A semiclassical series with a proved remainder for a deep well in five dimensions

(a) A particle in five dimensions has H = −∇² + V with V = g²F² and F = r⁵ + r³ + 2r (ħ²/2m = 1). E₀ is its lowest energy with angular momentum ℓ = 3. Enclose E₀ for every g > 0.
(b) As in (a), with F = r⁵ + r³ + 3r.
(c) As in (a), with F = r⁵ + r³ + 4r.

Bounds are rounded outwards (lower ones down, upper ones up). Percentage gaps come from the rounded numbers as printed.

(a) Writing ψ = r³Yf(r), with Y a spherical harmonic, makes f a radial function in 11 dimensions, with ∇²f = f″ + 10f′/r and weight r¹⁰.

If exp(−∫W) decays, E₀ lies between the extremes of the local energy U = V + div W − W², where div W = W′ + 10W/r. With W = gF + W₁, U = g(div F − 2FW₁) + A, where A = div W₁ − W₁². F grows while the corrections stay bounded, so the decay is assured.

Here div F = 15r⁴ + 13r² + 22, which is 22 where F = 0. W₁ = r(15r² + 13)/(2(r⁴ + r² + 2)) makes the bracket equal to that everywhere, and A = (45r⁶ + 122r⁴ + 845r² + 572)/(4(r⁴ + r² + 2)²). Now
  (r⁴ + r² + 2)²A = 45r⁶/4 + 61r⁴/2 + 845r²/4 + 143 ≥ 0
  (r⁴ + r² + 2)²(75/2 − A) = 75r⁸/2 + 255r⁶/4 + 157r⁴ − 245r²/4 + 7 = (r² − 1/5)²(75r⁴/2 + 315r²/4 + 175) + 12r⁴ + 28r²/5 ≥ 0
so 22g ≤ E₀ ≤ 22g + 75/2.

At three couplings, the last bounds on E₀ and their gap as a share of the energy itself are
g | lower | upper | numerical (uncertified) | gap
4 | 88 | 126 | 123 | 31%
16 | 352 | 390 | 389 | 9.8%
64 | 1408 | 1446 | 1444 | 2.6%

(b) Here div F = 15r⁴ + 13r² + 33, which is 33 where F = 0. W₁ = r(15r² + 13)/(2(r⁴ + r² + 3)) makes the bracket equal to that everywhere, and A = (45r⁶ + 122r⁴ + 1235r² + 858)/(4(r⁴ + r² + 3)²). Now
  (r⁴ + r² + 3)²A = 45r⁶/4 + 61r⁴/2 + 1235r²/4 + 429/2 ≥ 0
  (r⁴ + r² + 3)²(28 − A) = 28r⁸ + 179r⁶/4 + 331r⁴/2 − 563r²/4 + 75/2 = (r² − 1/2)²(28r⁴ + 37r² + 150) + 143r⁶/4 + 91r⁴/2 ≥ 0
so 33g ≤ E₀ ≤ 33g + 28.

At three couplings, the last bounds on E₀ and their gap as a share of the energy itself are
g | lower | upper | numerical (uncertified) | gap
2 | 66.0 | 94.0 | 92.3 | 30%
8 | 264.0 | 292.0 | 290.2 | 9.6%
32 | 1056.0 | 1084.0 | 1080.7 | 2.6%

(c) Here div F = 15r⁴ + 13r² + 44, which is 44 where F = 0. W₁ = r(15r² + 13)/(2(r⁴ + r² + 4)) makes the bracket equal to that everywhere, and A = (45r⁶ + 122r⁴ + 1625r² + 1144)/(4(r⁴ + r² + 4)²). Now
  (r⁴ + r² + 4)²A = 45r⁶/4 + 61r⁴/2 + 1625r²/4 + 286 ≥ 0
  (r⁴ + r² + 4)²(23 − A) = 23r⁸ + 139r⁶/4 + 353r⁴/2 − 889r²/4 + 82 = (r² − 2/3)²(23r⁴ + 855r²/16 + 369/2) + 575r⁶/48 + 1909r⁴/36 ≥ 0
so 44g ≤ E₀ ≤ 44g + 23.

At three couplings, the last bounds on E₀ and their gap as a share of the energy itself are
g | lower | upper | numerical (uncertified) | gap
1 | 44.0 | 67.0 | 65.3 | 35%
4 | 176.0 | 199.0 | 197.0 | 12%
16 | 704.0 | 727.0 | 723.1 | 3.2%